A lower bound worked in full for silole (C₄H₆Si) with Si–H at 2.1 Å, (4e, 4o)

The model geometry is C2v, with these bond lengths in Å: C1–C2, C3–C4 1.34; C1–C4 1.46; Si–C2, Si–C3 1.89; C1–H1, C4–H6 1.08; C2–H2, C3–H5 1.08; Si–H3, Si–H4 1.46. Angles: C3–Si–C2 89°, H3–Si–C2 113°, H2–C2–Si 128°, H1–C1–C2 124°. Dihedrals: C3–Si–C2–C1 0°, H3–Si–C2–C1 about 115°, H2–C2–Si–C3 180°, H1–C1–C2–Si 180°. From there Si–H3 and Si–H4 are set to 2.1 Å, the pieces moving rigidly. H is the Coulomb Hamiltonian of 4 electrons in the 4 natural orbitals of a ¹A₁ CASSCF/6-31G solution, with 20 inner orbitals (10 a₁, 1 a₂, 2 b₁, 7 b₂) kept full.

Orbitals (C2v labels; main atomic weights):
1 (a₁): σ(Si–H); H3/H4 1s 46%, Si 3p 30%
2 (b₁): σ(Si–H); H3/H4 1s 61%, Si 3p 37%
3 (a₁): σ*(Si–H); H3/H4 1s 53%, Si 3s 21%
4 (b₁): σ*(Si–H); Si 3p 54%, H3/H4 1s 39%

With E_pq = Σ_σ a†_pσ a_qσ, and leaving out the constant energy of the nuclei and inner orbitals, H = Σ h_pq E_pq + ½ Σ (pq|rs)(E_pq E_rs − δ_qr E_ps). The integrals below, rounded to whole millihartrees (mEh), define this finite model, whose lower bounds say nothing about the continuum. Those not related to them by permutation symmetry are zero.
h₁₁ = −1320, h₂₂ = −1239, h₃₃ = −1070, h₄₄ = −930, h₁₃ = −38, h₂₄ = 21
(11|11) = 343, (22|22) = 329, (33|33) = 372, (44|44) = 343, (11|22) = 321, (11|33) = 348, (11|44) = 314, (22|33) = 333, (22|44) = 319, (33|44) = 331
(12|12) = 113, (13|13) = 87, (14|14) = 42, (23|23) = 84, (24|24) = 78, (34|34) = 98
(11|13) = 15, (11|24) = −15, (12|14) = −40, (12|23) = −79, (12|34) = 100, (13|22) = −27, (13|24) = 68, (13|33) = −4, (13|44) = −3, (14|23) = 56, (14|34) = −44, (22|24) = −32, (23|34) = −78, (24|33) = −36

Enclose its lowest singlet energy E by a trial state and a certificate short enough to check.

Energy bounds are rounded outwards (lower ones down, upper ones up), and floors on eigenvalues and the certificate's constant are rounded down. Gaps come from the printed energies.

The determinant Φ with occupations |2200⟩ has E₀ = 2h₁₁ + 2h₂₂ + (11|11) + (22|22) + 4(11|22) − 2(12|12) = −3388. These orthogonal functions have its spin:
E₃₂²Φ/2, with coupling to Φ (23|23) = 84, lies −2h₂₂ + 2h₃₃ − (22|22) + (33|33) − 4(11|22) + 4(11|33) + 2(12|12) − 2(13|13) = 541 above it
E₃₁E₄₂Φ, with squared norm 4 and coupling to Φ 4(13|24) − 2(14|23) = 160
E₃₁²Φ/2, with coupling to Φ (13|13) = 87
E₄₂²Φ/2, with coupling to Φ (24|24) = 78
E₄₁²Φ/2, with coupling to Φ (14|14) = 42
On Φ and these, H − E₀ has the lower triangle [0; 84, 541; 160, −312, 3166; 87, 113, 72, 635; 78, 98, 72, 0, 746; 42, 0, −312, 98, 113, 842]. The coefficients 1, −0.15, −0.06, −0.09, −0.07, −0.05 give E ≤ −3388 − 40.0296/1.0524 ≤ −3426.03. Full CI, which is numerically exact, gives E ≤ −3449.577, so the correlation energy E₀ − E is 61.577 mEh.

On 4 electrons, H is a sum over pairs of K = (h + h′)/3 + v, where h and h′ act on the pair's two electrons and v is their repulsion. A singlet has on average 3 singlet and 3 triplet pairs. Each costs at least K's lowest eigenvalue for its spin (the D condition). The normalized pair 11 has 2×(−1320)/3 + 343 = −537.0, and 12 has (−1320 − 1239)/3 + 321 ± 113. Here are K's blocks, as rounded lower triangles, each with a floor on its eigenvalues that was proved by exact elimination.
Singlet 11, 13, 22, 24, 33, 44: [−537.0; 3.3, −361.7; 113.0, −111.7, −497.0; −56.6, 156.0, −35.4, −326.0; 87.0, −23.6, 84.0, −110.3, −341.3; 42.0, −62.2, 78.0, 9.9, 98.0, −277.0] ≥ −665.0
Singlet 12, 14, 23, 34: [−419.0; −48.0, −394.0; −118.7, 168.0, −352.7; 124.0, −59.7, −107.0, −237.7] ≥ −561.1
Triplet 12, 14, 23, 34: [−645.0; 32.0, −478.0; −39.3, 32.0, −520.7; 12.0, 28.3, −49.0, −433.7] ≥ −665.4
Triplet 13, 24: [−535.7; 44.0, −482.0] ≥ −560.4
So E ≥ −3×665.0 − 3×665.4 = −3991.2, a gap of 880% of the correlation energy.

Holes give the Q condition. The full shell has the Fock elements F₁₁ = −1320 + 343 + 2×321 − 113 + 2×348 − 87 + 2×314 − 42 = 747, F₂₂ = −1239 + 329 + 2×321 − 113 + 2×333 − 84 + 2×319 − 78 = 761, F₃₃ = −1070 + 372 + 2×348 − 87 + 2×333 − 84 + 2×331 − 98 = 1057, F₄₄ = −930 + 343 + 2×314 − 42 + 2×319 − 78 + 2×331 − 98 = 1123, F₁₃ = 36 and F₂₄ = 5, and the energy tr(h + F) = −871. Its 4 holes have −F for h and the same repulsion, and form 3 singlet and 3 triplet pairs.
Singlet 11, 13, 22, 24, 33, 44: [−155.0; 4.2, −166.3; 113.0, −111.7, −178.3; −56.6, 156.0, −47.6, −231.0; 87.0, −22.6, 84.0, −110.3, −332.7; 42.0, −62.2, 78.0, −2.4, 98.0, −405.7] ≥ −509.6
Singlet 12, 14, 23, 34: [−68.7; −56.7, −267.3; −118.0, 168.0, −189.0; 124.0, −59.0, −115.7, −297.7] ≥ −410.6
Triplet 12, 14, 23, 34: [−294.7; 23.3, −351.3; −40.0, 32.0, −357.0; 12.0, 29.0, −40.3, −493.7] ≥ −513.3
Triplet 13, 24: [−340.3; 44.0, −387.0] ≥ −413.5
So E ≥ −871 − 3×509.6 − 3×513.3 = −3939.7, a gap of 796%.

Subtracting squares first does better. Let γ_pq = ⟨E_pq⟩ and Γ_pq,rs = Σ_στ ⟨a†_pσ a†_qτ a_sτ a_rσ⟩ = Γ_qp,sr = Γ_rs,pq in a real state, so that ⟨H⟩ = Σ h_pq γ_pq + ½ Σ (pr|qs) Γ_pq,rs. ‖B‖² is ⟨B†B⟩ summed over any spin components, P†_pq = a†_p↑a†_q↓ + a†_q↑a†_p↓ (one term if p = q), and σ_pq = a†_p σ a_q with Pauli's matrices.
s₁ = ‖P†₁₂ − 0.6P†₂₃ − 0.29P†₁₄ + 0.23P†₃₄‖² = 2.994 − 1.0841γ₁₁ − 1.36γ₂₂ − 0.4129γ₃₃ − 0.137γ₄₄ + 1.3334γ₁₃ + 0.856γ₂₄ + Γ₁₂,₁₂ + Γ₁₂,₂₁ + 0.0841Γ₁₄,₁₄ + 0.0841Γ₁₄,₄₁ + 0.36Γ₂₃,₂₃ + 0.36Γ₂₃,₃₂ + 0.0529Γ₃₄,₃₄ + 0.0529Γ₃₄,₄₃ − 0.58Γ₁₂,₁₄ − 1.2Γ₁₂,₂₃ − 1.2Γ₁₂,₃₂ + 0.46Γ₁₂,₃₄ − 0.58Γ₁₂,₄₁ + 0.46Γ₁₂,₄₃ + 0.348Γ₁₄,₂₃ + 0.348Γ₁₄,₃₂ − 0.1334Γ₁₄,₃₄ − 0.1334Γ₁₄,₄₃ − 0.276Γ₂₃,₃₄ − 0.276Γ₂₃,₄₃
s₂ = ‖P†₂₂ + 0.68P†₁₁ + 0.27P†₃₃ + 0.18P†₄₄‖² = 1.5677 − 0.4624γ₁₁ − γ₂₂ − 0.0729γ₃₃ − 0.0324γ₄₄ + 0.2312Γ₁₁,₁₁ + 0.5Γ₂₂,₂₂ + 0.03645Γ₃₃,₃₃ + 0.0162Γ₄₄,₄₄ + 0.68Γ₁₁,₂₂ + 0.1836Γ₁₁,₃₃ + 0.1224Γ₁₁,₄₄ + 0.27Γ₂₂,₃₃ + 0.18Γ₂₂,₄₄ + 0.0486Γ₃₃,₄₄
s₃ = ‖P†₁₃ − 0.99P†₂₂ + 0.68P†₂₄ − 0.14P†₃₃‖² = 3.9245 − γ₁₁ − 1.4425γ₂₂ − 1.0196γ₃₃ − 0.4624γ₄₄ + 0.28γ₁₃ + 1.3464γ₂₄ + Γ₁₃,₁₃ + Γ₁₃,₃₁ + 0.49005Γ₂₂,₂₂ + 0.4624Γ₂₄,₂₄ + 0.4624Γ₂₄,₄₂ + 0.0098Γ₃₃,₃₃ − 1.98Γ₁₃,₂₂ + 1.36Γ₁₃,₂₄ − 0.28Γ₁₃,₃₃ + 1.36Γ₁₃,₄₂ − 1.3464Γ₂₂,₂₄ + 0.1386Γ₂₂,₃₃ − 0.1904Γ₂₄,₃₃
s₄ = ‖E₂₄ + 0.53E₁₃ + 0.24E₃₁ + 0.23E₄₂‖² = 0.0576γ₁₁ + 0.0529γ₂₂ + 0.2809γ₃₃ + γ₄₄ + 0.3385Γ₁₃,₃₁ + 1.0529Γ₂₄,₄₂ + 0.2544Γ₁₁,₃₃ + 0.7238Γ₁₂,₃₄ + 1.1704Γ₁₄,₃₂ + 0.46Γ₂₂,₄₄
s₅ = ‖P†₁₁ − 0.3P†₁₃ − 0.29P†₂₄ + 0.19P†₃₃‖² = 1.3843 − 1.09γ₁₁ − 0.0841γ₂₂ − 0.1261γ₃₃ − 0.0841γ₄₄ + 0.714γ₁₃ + 0.5Γ₁₁,₁₁ + 0.09Γ₁₃,₁₃ + 0.09Γ₁₃,₃₁ + 0.0841Γ₂₄,₂₄ + 0.0841Γ₂₄,₄₂ + 0.01805Γ₃₃,₃₃ − 0.6Γ₁₁,₁₃ − 0.58Γ₁₁,₂₄ + 0.19Γ₁₁,₃₃ + 0.174Γ₁₃,₂₄ − 0.114Γ₁₃,₃₃ + 0.174Γ₁₃,₄₂ − 0.1102Γ₂₄,₃₃
s₆ = ‖σ₁₁ + 0.74σ₂₂‖² = 3γ₁₁ + 1.6428γ₂₂ − 3Γ₁₁,₁₁ − 1.48Γ₁₂,₁₂ − 2.96Γ₁₂,₂₁ − 1.6428Γ₂₂,₂₂
s₇ = ‖P†₂₃ + 0.76P†₁₂ + 0.65P†₁₄ + 0.14P†₃₄‖² = 4.0394 − 1.0001γ₁₁ − 1.5776γ₂₂ − 1.0196γ₃₃ − 0.4421γ₄₄ − 1.702γ₁₃ − 1.268γ₂₄ + 0.5776Γ₁₂,₁₂ + 0.5776Γ₁₂,₂₁ + 0.4225Γ₁₄,₁₄ + 0.4225Γ₁₄,₄₁ + Γ₂₃,₂₃ + Γ₂₃,₃₂ + 0.0196Γ₃₄,₃₄ + 0.0196Γ₃₄,₄₃ + 0.988Γ₁₂,₁₄ + 1.52Γ₁₂,₂₃ + 1.52Γ₁₂,₃₂ + 0.2128Γ₁₂,₃₄ + 0.988Γ₁₂,₄₁ + 0.2128Γ₁₂,₄₃ + 1.3Γ₁₄,₂₃ + 1.3Γ₁₄,₃₂ + 0.182Γ₁₄,₃₄ + 0.182Γ₁₄,₄₃ + 0.28Γ₂₃,₃₄ + 0.28Γ₂₃,₄₃
s₈ = ‖P†₁₄ − 0.6P†₂₃ − 0.06P†₁₂ − 0.01P†₃₄‖² = 2.7274 − 1.0036γ₁₁ − 0.3636γ₂₂ − 0.3601γ₃₃ − 1.0001γ₄₄ − 0.052γ₁₃ + 0.108γ₂₄ + 0.0036Γ₁₂,₁₂ + 0.0036Γ₁₂,₂₁ + Γ₁₄,₁₄ + Γ₁₄,₄₁ + 0.36Γ₂₃,₂₃ + 0.36Γ₂₃,₃₂ + 0.0001Γ₃₄,₃₄ + 0.0001Γ₃₄,₄₃ − 0.12Γ₁₂,₁₄ + 0.072Γ₁₂,₂₃ + 0.072Γ₁₂,₃₂ + 0.0012Γ₁₂,₃₄ − 0.12Γ₁₂,₄₁ + 0.0012Γ₁₂,₄₃ − 1.2Γ₁₄,₂₃ − 1.2Γ₁₄,₃₂ − 0.02Γ₁₄,₃₄ − 0.02Γ₁₄,₄₃ + 0.012Γ₂₃,₃₄ + 0.012Γ₂₃,₄₃
s₉ = ‖P†₁₁ − 0.7P†₂₂ + 0.09P†₃₃ − 0.06P†₄₄‖² = 1.5017 − γ₁₁ − 0.49γ₂₂ − 0.0081γ₃₃ − 0.0036γ₄₄ + 0.5Γ₁₁,₁₁ + 0.245Γ₂₂,₂₂ + 0.00405Γ₃₃,₃₃ + 0.0018Γ₄₄,₄₄ − 0.7Γ₁₁,₂₂ + 0.09Γ₁₁,₃₃ − 0.06Γ₁₁,₄₄ − 0.063Γ₂₂,₃₃ + 0.042Γ₂₂,₄₄ − 0.0054Γ₃₃,₄₄

In ⟨H⟩ − 142.7s₁ − 170.5s₂ − 68s₃ − 34s₄ − 96s₅ − 14.4s₆ − 21s₇ − 7s₈ − 13.8s₉, these coefficients change:
constant: −2.994×142.7 − 1.5677×170.5 − 3.9245×68 − 1.3843×96 − 4.0394×21 − 2.7274×7 − 1.5017×13.8 ≥ −1218.94
γ₁₁: −1320 + 1.0841×142.7 + 0.4624×170.5 + 68 − 0.0576×34 + 1.09×96 − 3×14.4 + 1.0001×21 + 1.0036×7 + 13.8 ≈ −917.15
γ₂₂: −1239 + 1.36×142.7 + 170.5 + 1.4425×68 − 0.0529×34 + 0.0841×96 − 1.6428×14.4 + 1.5776×21 + 0.3636×7 + 0.49×13.8 ≈ −751.28
γ₃₃: −1070 + 0.4129×142.7 + 0.0729×170.5 + 1.0196×68 − 0.2809×34 + 0.1261×96 + 1.0196×21 + 0.3601×7 + 0.0081×13.8 ≈ −902.72
γ₄₄: −930 + 0.137×142.7 + 0.0324×170.5 + 0.4624×68 − 34 + 0.0841×96 + 0.4421×21 + 1.0001×7 + 0.0036×13.8 ≈ −883.07
γ₁₃: −76 − 1.3334×142.7 − 0.28×68 − 0.714×96 + 1.702×21 + 0.052×7 ≈ −317.75
γ₂₄: 42 − 0.856×142.7 − 1.3464×68 + 1.268×21 − 0.108×7 ≈ −145.83
Γ₁₁,₁₁: 171.5 − 0.2312×170.5 − 0.5×96 + 3×14.4 − 0.5×13.8 ≈ 120.38
Γ₁₂,₁₂: 321 − 142.7 + 1.48×14.4 − 0.5776×21 − 0.0036×7 ≈ 187.46
Γ₁₂,₂₁: 113 − 142.7 + 2.96×14.4 − 0.5776×21 − 0.0036×7 ≈ 0.77
Γ₁₃,₁₃: 348 − 68 − 0.09×96 = 271.36
Γ₁₃,₃₁: 87 − 68 − 0.3385×34 − 0.09×96 ≈ −1.15
Γ₁₄,₁₄: 314 − 0.0841×142.7 − 0.4225×21 − 7 ≈ 286.13
Γ₁₄,₄₁: 42 − 0.0841×142.7 − 0.4225×21 − 7 ≈ 14.13
Γ₂₂,₂₂: 164.5 − 0.5×170.5 − 0.49005×68 + 1.6428×14.4 − 0.245×13.8 ≈ 66.2
Γ₂₃,₂₃: 333 − 0.36×142.7 − 21 − 0.36×7 ≈ 258.11
Γ₂₃,₃₂: 84 − 0.36×142.7 − 21 − 0.36×7 ≈ 9.11
Γ₂₄,₂₄: 319 − 0.4624×68 − 0.0841×96 ≈ 279.48
Γ₂₄,₄₂: 78 − 0.4624×68 − 1.0529×34 − 0.0841×96 ≈ 2.68
Γ₃₃,₃₃: 186 − 0.03645×170.5 − 0.0098×68 − 0.01805×96 − 0.00405×13.8 ≈ 177.33
Γ₃₄,₃₄: 331 − 0.0529×142.7 − 0.0196×21 − 0.0001×7 ≈ 323.04
Γ₃₄,₄₃: 98 − 0.0529×142.7 − 0.0196×21 − 0.0001×7 ≈ 90.04
Γ₄₄,₄₄: 171.5 − 0.0162×170.5 − 0.0018×13.8 ≈ 168.71
Γ₁₁,₁₃: 30 + 0.6×96 = 87.6
Γ₁₁,₂₂: 113 − 0.68×170.5 + 0.7×13.8 = 6.72
Γ₁₁,₂₄: −80 + 0.58×96 = −24.32
Γ₁₁,₃₃: 87 − 0.1836×170.5 − 0.2544×34 − 0.19×96 − 0.09×13.8 ≈ 27.56
Γ₁₁,₄₄: 42 − 0.1224×170.5 + 0.06×13.8 ≈ 21.96
Γ₁₂,₁₄: −30 + 0.58×142.7 − 0.988×21 + 0.12×7 ≈ 32.86
Γ₁₂,₂₃: −158 + 1.2×142.7 − 1.52×21 − 0.072×7 ≈ −19.18
Γ₁₂,₃₂: −54 + 1.2×142.7 − 1.52×21 − 0.072×7 ≈ 84.82
Γ₁₂,₃₄: 136 − 0.46×142.7 − 0.7238×34 − 0.2128×21 − 0.0012×7 ≈ 41.27
Γ₁₂,₄₁: −80 + 0.58×142.7 − 0.988×21 + 0.12×7 ≈ −17.14
Γ₁₂,₄₃: 112 − 0.46×142.7 − 0.2128×21 − 0.0012×7 ≈ 41.88
Γ₁₃,₂₂: −158 + 1.98×68 = −23.36
Γ₁₃,₂₄: 200 − 1.36×68 − 0.174×96 ≈ 90.82
Γ₁₃,₃₃: −8 + 0.28×68 + 0.114×96 ≈ 21.98
Γ₁₃,₄₂: 112 − 1.36×68 − 0.174×96 ≈ 2.82
Γ₁₄,₂₃: 200 − 0.348×142.7 − 1.3×21 + 1.2×7 ≈ 131.44
Γ₁₄,₃₂: 136 − 0.348×142.7 − 1.1704×34 − 1.3×21 + 1.2×7 ≈ 27.65
Γ₁₄,₃₄: −6 + 0.1334×142.7 − 0.182×21 + 0.02×7 ≈ 9.35
Γ₁₄,₄₃: −88 + 0.1334×142.7 − 0.182×21 + 0.02×7 ≈ −72.65
Γ₂₂,₂₄: −64 + 1.3464×68 ≈ 27.56
Γ₂₂,₃₃: 84 − 0.27×170.5 − 0.1386×68 + 0.063×13.8 ≈ 29.41
Γ₂₂,₄₄: 78 − 0.18×170.5 − 0.46×34 − 0.042×13.8 ≈ 31.09
Γ₂₃,₃₄: −156 + 0.276×142.7 − 0.28×21 − 0.012×7 ≈ −122.58
Γ₂₃,₄₃: −72 + 0.276×142.7 − 0.28×21 − 0.012×7 ≈ −38.58
Γ₂₄,₃₃: −156 + 0.1904×68 + 0.1102×96 ≈ −132.47
Γ₃₃,₄₄: 98 − 0.0486×170.5 + 0.0054×13.8 ≈ 89.79
Sharing each, unrounded, among its equal moments gives new integrals, and a new K.
Singlet 11, 13, 22, 24, 33, 44: [−370.67; −12.95, −336.41; 6.72, −16.52, −368.45; −17.20, 46.82, −14.89, −262.62; 27.56, −59.35, 29.41, −93.67, −247.15; 21.96, −62.23, 31.09, −34.37, 89.79, −251.29] ≥ −376.99
Singlet 12, 14, 23, 34: [−367.92; −16.45, −299.82; −20.14, 79.54, −284.12; 41.58, −84.60, −104.88, −182.19] ≥ −376.97
Triplet 12, 14, 23, 34: [−369.46; 0.69, −328.08; 0.96, 51.90, −302.33; −0.30, −11.96, −17.69, −362.26] ≥ −369.48
Triplet 13, 24: [−334.11; 44.00, −267.99] ≥ −356.09
So E ≥ −1218.94 − 3×376.99 − 3×369.48 = −3458.35, a gap of 14%, and with the short trial state −3458.35 ≤ E ≤ −3426.03.

What each square buys, with the weights optimized afresh each time:
square | E ≥ with those up to it | E ≥ with all but it
s₁ | −3703 | −3785
s₂ | −3550.8 | −3652
s₃ | −3495.1 | −3524.9
s₄ | −3490.9 | −3478.4
s₅ | −3482.3 | −3487.1
s₆ | −3474.1 | −3474.2
s₇ | −3462.1 | −3470.3
s₈ | −3459.5 | −3459.8
s₉ | −3458.0 | −3459.5

A semidefinite program over all squares of aa, a†a† and a†a (DQG) certifies −3450.266 (a gap of 1.1%, in 0.02 s). Adding T1 and T2′, the sums of two squares of cubic operators whose three-electron terms cancel, gives −3449.578 (exact but for rounding).